An acceptor in a spherical valence band under uniaxial strain

The Luttinger parameters are γ₁ = 1 and γ₂ = γ₃ = 0.3. With spin-3/2 matrices J, in effective atomic units, H = 0.875p² − 0.3(p·J)² − J_z² − 1/r. Enclose E, the lowest level with F_z = L_z + J_z = 5/2 and odd parity, in the 3D continuum.

Bounds are rounded outwards (lower ones down, upper ones up). Gaps and percentages come from the printed numbers.

The bands' inverse masses are 0.4 and 1.6. At p = 0 the states J_z = 3/2, 1/2, −1/2, −3/2 have energies −2.25, −0.25, −0.25 and −2.25, so the lowest edge is E₀ = −2.25. The kinetic energy is ½p·Gp for a 12×12 matrix G, whose symmetric choice has eigenvalues −0.2 (×4), 1.3 (×6) and 2.5 (×2). The momenta commute, so 0.6iε_abc J_c can be added to G_ab for free, which makes them 0.4 (×10) and 4 (×2).

The kinetic energy is at least 0.2p², and the sector's lowest Coulomb level has n = 2, so E ≥ −1/(2·0.4·2²) − 2.25 ≥ −2.5625. From above, the trial function r e^(−λr) with nℓ, m, spin = 2p, 1, 3/2 has ⟨H⟩ = 0.56λ² − 0.5λ − 2.25, and λ = 0.45 gives E ≤ −2.3616.

To prove E ≥ ε, show that H − ε has no negative eigenvalue. For a share t of the kinetic energy, write H − ε = [t(p² + λ²)/2 − 1/r] + W. The bracket is diagonal in the Sturmians, which are Coulomb functions with the common exponent λ and ⟨1/r⟩ = 1. Its entries are tλn − 1, with n = radial nodes + ℓ + 1, so only the first few are negative. W is a sum of squares ‖Xψ‖². Projecting each Xψ on a few Sturmians can only lower it, and leaves a finite matrix (Bazley–Fox).

Take t = 0.39, λ = 0.99 and ε = −2.4412, so that W = ½p·(G − 0.39)p + diag(0.0000805, 2.0000805, 2.0000805, 0.0000805). Drop the last term, which is positive. Let c₁ to c₆ be ψ's coefficients on (nℓ, m, spin) = (2p, 1, 3/2), (3p, 1, 3/2), (4p, 1, 3/2), (4f, 3, −1/2), (4f, 2, 1/2), (4f, 1, 3/2). The bracket is nonnegative on all others, and on these it gives
  −0.2278c₁² + 0.1583c₂² + 0.5444c₃² + 0.5444c₄² + 0.5444c₅² + 0.5444c₆².
Projected on n ≤ 3, the term in p·(G − t)p adds
  0.6028(c₁ + 0.002737c₂ − 0.3145c₃ + 0.8534c₄ − 0.6968c₅ + 0.3816c₆)²
  + 0.004945(c₂ + (√10/5)c₃ − (12√3/73)c₄ + (12√2/73)c₅ − 0.1273c₆)²
  + 0.002475(c₃)²
  + 0.01353(c₄ − (20√6/133)c₅ + (12√5/133)c₆)²
  + 0.009658(c₅ − 0.1266c₆)²
  + 0.007940(c₆)².
The sum has the diagonal 0.375, 0.163, 0.608, 0.997, 0.849, 0.641. Eliminating c₆ down to c₁ gives the pivots 0.641, 0.808, 0.814, 0.573, 0.163, 0.0076. With no negative pivots, E ≥ −2.4412.

Now every square is projected on n ≤ N + 1 and ℓ ≤ max ℓ + 1. The upper bound is Rayleigh–Ritz's on n ≤ N, with its own λ, and both are checked in interval arithmetic.
N | max ℓ | functions | λ | t | lower | upper | gap/binding | seconds, given λ
2 | 1 | 1 | 1 | 0.38 | −2.441 | −2.361 | 0.66 | 0.2
3 | 2 | 2 | 0.85 | 0.39 | −2.392 | −2.361 | 0.25 | 0.09
4 | 3 | 6 | 0.8 | 0.39 | −2.3774 | −2.3696 | 0.064 | 0.1
6 | 5 | 18 | 0.8 | 0.38 | −2.37243 | −2.37159 | 0.0069 | 0.1
8 | 6 | 34 | 1 | 0.24 | −2.371986 | −2.371809 | 0.0015 | 0.1
11 | 7 | 74 | 1 | 0.24 | −2.371924 | −2.3719038 | 1.7e-4 | 0.1
15 | 8 | 122 | 1.2 | 0.16 | −2.3719120 | −2.3719078 | 3.4e-5 | 0.2
21 | 9 | 242 | 1.5 | 0.1 | −2.37191005 | −2.37190970 | 2.9e-6 | 0.3
29 | 11 | 442 | 2 | 0.06 | −2.371909815 | −2.371909794 | 1.7e-7 | 0.8
The binding energy obeys 0.121909794 ≤ E₀ − E ≤ 0.121909815, and relative gaps use its lower end. The earlier lower bounds fall short of the best upper one by 156% (heaviest mass) and 57% (the worked projection).

Keeping only the lowest angular momenta, at N = 15 and the same λ, with t searched afresh:
max ℓ | its weight in ψ at N = 29 (uncertified) | lower | upper
1 | 0.9431 | −2.447 | −2.361
3 | 0.0543 | −2.3749 | −2.37120
5 | 0.0025 | −2.372003 | −2.371872

The best Ritz function's moments (uncertified), with the first trial's in brackets, are ⟨1/r⟩ ≈ 0.253 (0.225), ⟨r⟩ ≈ 5.05 (5.56), ⟨p²⟩ ≈ 0.280 (0.203), ⟨J_z⟩ ≈ 1.50 (1.50) and ⟨J_z²⟩ ≈ 2.25 (2.25).

Other levels, bounded the same way:
sector | level | lower | upper | level − E ≥ | ≤
F_z = 3/2, even | 1 | −2.88864 | −2.88856 | −0.51674 | −0.51665
F_z = 1/2, even | 1 | −2.31856 | −2.31855 | 0.05334 | 0.05336
F_z = 3/2, odd | 1 | −2.44713 | −2.44712 | −0.07523 | −0.07521

The sector's lowest level of H + gJ_z² is concave in g, and its slope is the mean ⟨J_z²⟩. So the chords between lower bounds at ±g and E ≤ −2.371909794 enclose that mean.
g | lower at g | lower at −g | mean ≥ | ≤
0.3 | −1.698820120 | −3.045863169 | 2.2436 | 2.2466
0.03 | −2.304549161 | −2.439278383 | 2.24535 | 2.24562
0.003 | −2.365173382 | −2.378646327 | 2.245470 | 2.245511